Spectral gap of a quantum graph with twelve vertices and 19 wires

The wires are CD, DE, DJ, FJ, GH of length 1; AB, AG, AK, BC, CE, FG, GI of length 2; BL, CF, EI, FI, GJ, HI, HJ of length 3. The Hamiltonian is −d²/dx², with ψ continuous and outgoing slopes that add up to zero at each vertex, so λ₁ = 0. Bound the gap λ₂. How far does it fall when a wire is cut at its midpoint?

Bounds are rounded outwards (lower ones down, upper ones up). Percentages and ratios come from the printed bounds.

Cutting AK or BL disconnects the graph, so rearrangement compares it only with an interval of the same length 40 (Nicaise): λ₂ ≥ π²/1600 ≥ 0.00616.

From above, take ψ linear on each wire, with A = 4, B = 6, C = 0, D = −1, E = −1, F = −2, G = −2, H = −3, I = −3, J = −2, K = 5, L = 11.

wire | ℓ | ∫ψ′² | ∫ψ | ∫ψ²
AB | 2 | 2 | 10 | 152/3
AG | 2 | 18 | 2 | 8
AK | 2 | 1/2 | 9 | 122/3
BC | 2 | 18 | 6 | 24
BL | 3 | 25/3 | 51/2 | 223
CD | 1 | 1 | −1/2 | 1/3
CE | 2 | 1/2 | −1 | 2/3
CF | 3 | 4/3 | −3 | 4
DE | 1 | 0 | −1 | 1
DJ | 1 | 1 | −3/2 | 7/3
EI | 3 | 4/3 | −6 | 13
FG | 2 | 0 | −4 | 8
FI | 3 | 1/3 | −15/2 | 19
FJ | 1 | 0 | −2 | 4
GH | 1 | 1 | −5/2 | 19/3
GI | 2 | 1/2 | −5 | 38/3
GJ | 3 | 0 | −6 | 12
HI | 3 | 0 | −9 | 27
HJ | 3 | 1/3 | −15/2 | 19
all | 40 | 325/6 | −4 | 1427/3

With its mean removed, λ₂ ≤ (325/6)/(1427/3 − (−4)²/40) = 1625/14258 ≤ 0.1140.

On all such functions, ∫ψ′² − 0.111∫ψ² has the diagonal (1.278, 1.074, 2.037, 2.889, 1.611, 1.834, 2.463, 1.408, 1.093, 2.371, 0.426, 0.2223) and the off-diagonals −1.0185 for ℓ = 1, −0.537 for ℓ = 2 and −0.3888 for ℓ = 3. Of its pivots 1.28, 0.849, 1.70, 2.28, 0.652, 1.62, 1.91, 0.865, −0.426, 9.33, 0.165, 0.0039, one is negative, so these functions' gap exceeds 0.111. The rest of a general ψ vanishes at the vertices, adds its energy without a cross term, and costs at least π²/9. By Cauchy–Schwarz, 1/λ₂ ≤ 1/0.111 + 9/π², so λ₂ ≥ 0.1007. Dividing the wires into equal elements, the same two arguments give:

length | nodes | lower | upper | width/upper | time
1 | 33 | 0.1047 | 0.1059 | 1.1% | 3 ms
1/2 | 73 | 0.10490 | 0.10519 | 0.28% | 6 ms
1/4 | 153 | 0.104943 | 0.105014 | 0.068% | 10 ms
1/8 | 313 | 0.104953 | 0.104971 | 0.017% | 80 ms

On a wire of length ℓ, a solution of energy k² is fixed by its end values, which allows an exact count. The number of levels below k² is Σ⌊kℓ/π⌋ plus the number of negative Gaussian pivots of the vertex matrix with diagonal Σ cot kℓ and off-diagonals −1/sin kℓ.

Here every kℓ is below π, so only the pivots count.

k | pivots, A to L | count
0.32396 | 3.96, 2.63, 5.26, 7.06, 2.04, 4.99, 5.94, 2.68, −1.31, 28.6, 0.518, 8.6×10⁻⁵ | 1
0.32397 | 3.96, 2.63, 5.26, 7.06, 2.04, 4.99, 5.94, 2.68, −1.31, 28.6, 0.518, −4.0×10⁻⁶ | 2

The count alone gives 0.1049500 ≤ λ₂ ≤ 0.1049566, and its lower bound is 17 times the first one. The elements' best lower bound is sharper, so in all 0.104953 ≤ λ₂ ≤ 0.1049566.

A cut only removes a constraint, so it cannot raise λ₂. The same count is repeated for each wire that lies on a loop.

cut | trial ψ at its vertices | new λ₂ ≥ | new λ₂ ≤ | change of midpoint
AG | 4, −2 | 0.042196 | 0.042197 | −60%
BC | 6, 0 | 0.042481 | 0.042482 | −60%
AB | 4, 6 | 0.063046 | 0.063047 | −40%
CF | 0, −2 | 0.096229 | 0.096230 | −8.3%
EI | −1, −3 | 0.098153 | 0.098154 | −6.5%
CD | 0, −1 | 0.094828 | 0.094829 | −9.6%
CE | 0, −1 | 0.10003 | 0.10004 | −4.7%
DJ | −1, −2 | 0.093191 | 0.093192 | −11%
FI | −2, −3 | 0.10404 | 0.10405 | −0.87%
GH | −2, −3 | 0.097676 | 0.097677 | −6.9%
GI | −2, −3 | 0.10091 | 0.10092 | −3.8%
HJ | −3, −2 | 0.10456 | 0.10457 | −0.37%
DE | −1, −1 | 0.10464 | 0.10465 | −0.30%
FG | −2, −2 | 0.10428 | 0.10429 | −0.64%
FJ | −2, −2 | 0.10488 | 0.10489 | −0.07%
GJ | −2, −2 | 0.10471 | 0.10472 | −0.23%
HI | −3, −3 | 0.10473 | 0.10474 | −0.21%

Among these, the largest fall is 60%, for AG.